Testing the pair occupations of four fermion modes

Let pᵢ = ⟨nᵢ⟩ and pᵢⱼ = ⟨nᵢnⱼ⟩, in percent. Does any state, with any mixture of particle numbers, have these values?
  (a) p₁ = 30, p₂ = 45, p₃ = 45, p₄ = 35, p₁₂ = 10, p₁₃ = 5, p₁₄ = 10, p₂₃ = 10, p₂₄ = 5, p₃₄ = 10
  (b) p₁ = 75, p₂ = 20, p₃ = 70, p₄ = 25, p₁₂ = 10, p₁₃ = 60, p₁₄ = 25, p₂₃ = 20, p₂₄ = 0, p₃₄ = 25
  (c) p₁ = 48, p₂ = 38, p₃ = 46, p₄ = 74, p₁₂ = 6, p₁₃ = 14, p₁₄ = 40, p₂₃ = 18, p₂₄ = 34, p₃₄ = 42
  (d) p₁ = 52, p₂ = 34, p₃ = 78, p₄ = 48, p₁₂ = 22, p₁₃ = 40, p₁₄ = 12, p₂₃ = 34, p₂₄ = 12, p₃₄ = 26

(a) A two-body density matrix must obey the N-representability conditions D, G and Q. Their diagonal parts say that a pair's four outcomes have nonnegative probabilities, pᵢⱼ, pᵢ − pᵢⱼ, pⱼ − pᵢⱼ and 100 − pᵢ − pⱼ + pᵢⱼ:
modes | both | first only | second only | neither
1 2 | 10 | 20 | 35 | 35
1 3 | 5 | 25 | 40 | 30
1 4 | 10 | 20 | 25 | 45
2 3 | 10 | 35 | 35 | 20
2 4 | 5 | 40 | 30 | 25
3 4 | 10 | 35 | 25 | 30
For three modes, the unknown ⟨nᵢnⱼnₖ⟩ cancels between opposite outcomes. All three agree with probability 100 − pᵢ − pⱼ − pₖ + pᵢⱼ + pᵢₖ + pⱼₖ (the T1 condition), and i alone differs with pᵢ − pᵢⱼ − pᵢₖ + pⱼₖ (T2):
modes | agree | each alone differs
1 2 3 | 5 | 25, 30, 40
1 2 4 | 15 | 15, 40, 30
1 3 4 | 15 | 25, 40, 20
2 3 4 | 0 | 40, 30, 30

All pass. But X = n₁ + n₂ + n₃ + n₄ − 1 is a whole number, so X(X − 1)/2 ≥ 0. As n² = n, its mean in percent would be
  100 − p₁ − p₂ − p₃ − p₄ + p₁₂ + p₁₃ + p₁₄ + p₂₃ + p₂₄ + p₃₄ = 100 − 30 − 45 − 45 − 35 + 10 + 5 + 10 + 10 + 5 + 10 = −5,
so no state has these values.

(b) For pairs:
modes | both | first only | second only | neither
1 2 | 10 | 65 | 10 | 15
1 3 | 60 | 15 | 10 | 15
1 4 | 25 | 50 | 0 | 25
2 3 | 20 | 0 | 50 | 30
2 4 | 0 | 20 | 25 | 55
3 4 | 25 | 45 | 0 | 30
For triples:
modes | agree | each alone differs
1 2 3 | 25 | 25, 50, 0
1 2 4 | 15 | 40, 35, 10
1 3 4 | 40 | 15, 10, 35
2 3 4 | 30 | 25, 25, 20

All pass, and a mixture of occupations has these values: 15% 0000, 10% 0110, 15% 1000, 25% 1010, 25% 1011, 10% 1110.

(c) For pairs:
modes | both | first only | second only | neither
1 2 | 6 | 42 | 32 | 20
1 3 | 14 | 34 | 32 | 20
1 4 | 40 | 8 | 34 | 18
2 3 | 18 | 20 | 28 | 34
2 4 | 34 | 4 | 40 | 22
3 4 | 42 | 4 | 32 | 22
For triples:
modes | agree | each alone differs
1 2 3 | 6 | 46, 28, 20
1 2 4 | 20 | 36, 38, 6
1 3 4 | 28 | 36, 30, 6
2 3 4 | 36 | 28, 20, 16

All pass. But X = n₁ + n₂ + n₃ − n₄ is a whole number, so X(X − 1)/2 ≥ 0. Its mean in percent would be
  p₄ + p₁₂ + p₁₃ − p₁₄ + p₂₃ − p₂₄ − p₃₄ = 74 + 6 + 14 − 40 + 18 − 34 − 42 = −4,
so no state has these values.

(d) For pairs:
modes | both | first only | second only | neither
1 2 | 22 | 30 | 12 | 36
1 3 | 40 | 12 | 38 | 10
1 4 | 12 | 40 | 36 | 12
2 3 | 34 | 0 | 44 | 22
2 4 | 12 | 22 | 36 | 30
3 4 | 26 | 52 | 22 | 0
For triples:
modes | agree | each alone differs
1 2 3 | 32 | 24, 18, 26
1 2 4 | 12 | 30, 12, 46
1 3 4 | 0 | 26, 24, 50
2 3 4 | 12 | 14, 30, 44

All pass, and a mixture of occupations has these values: 10% 0001, 12% 0010, 14% 0011, 12% 0111, 12% 1001, 18% 1010, 22% 1110.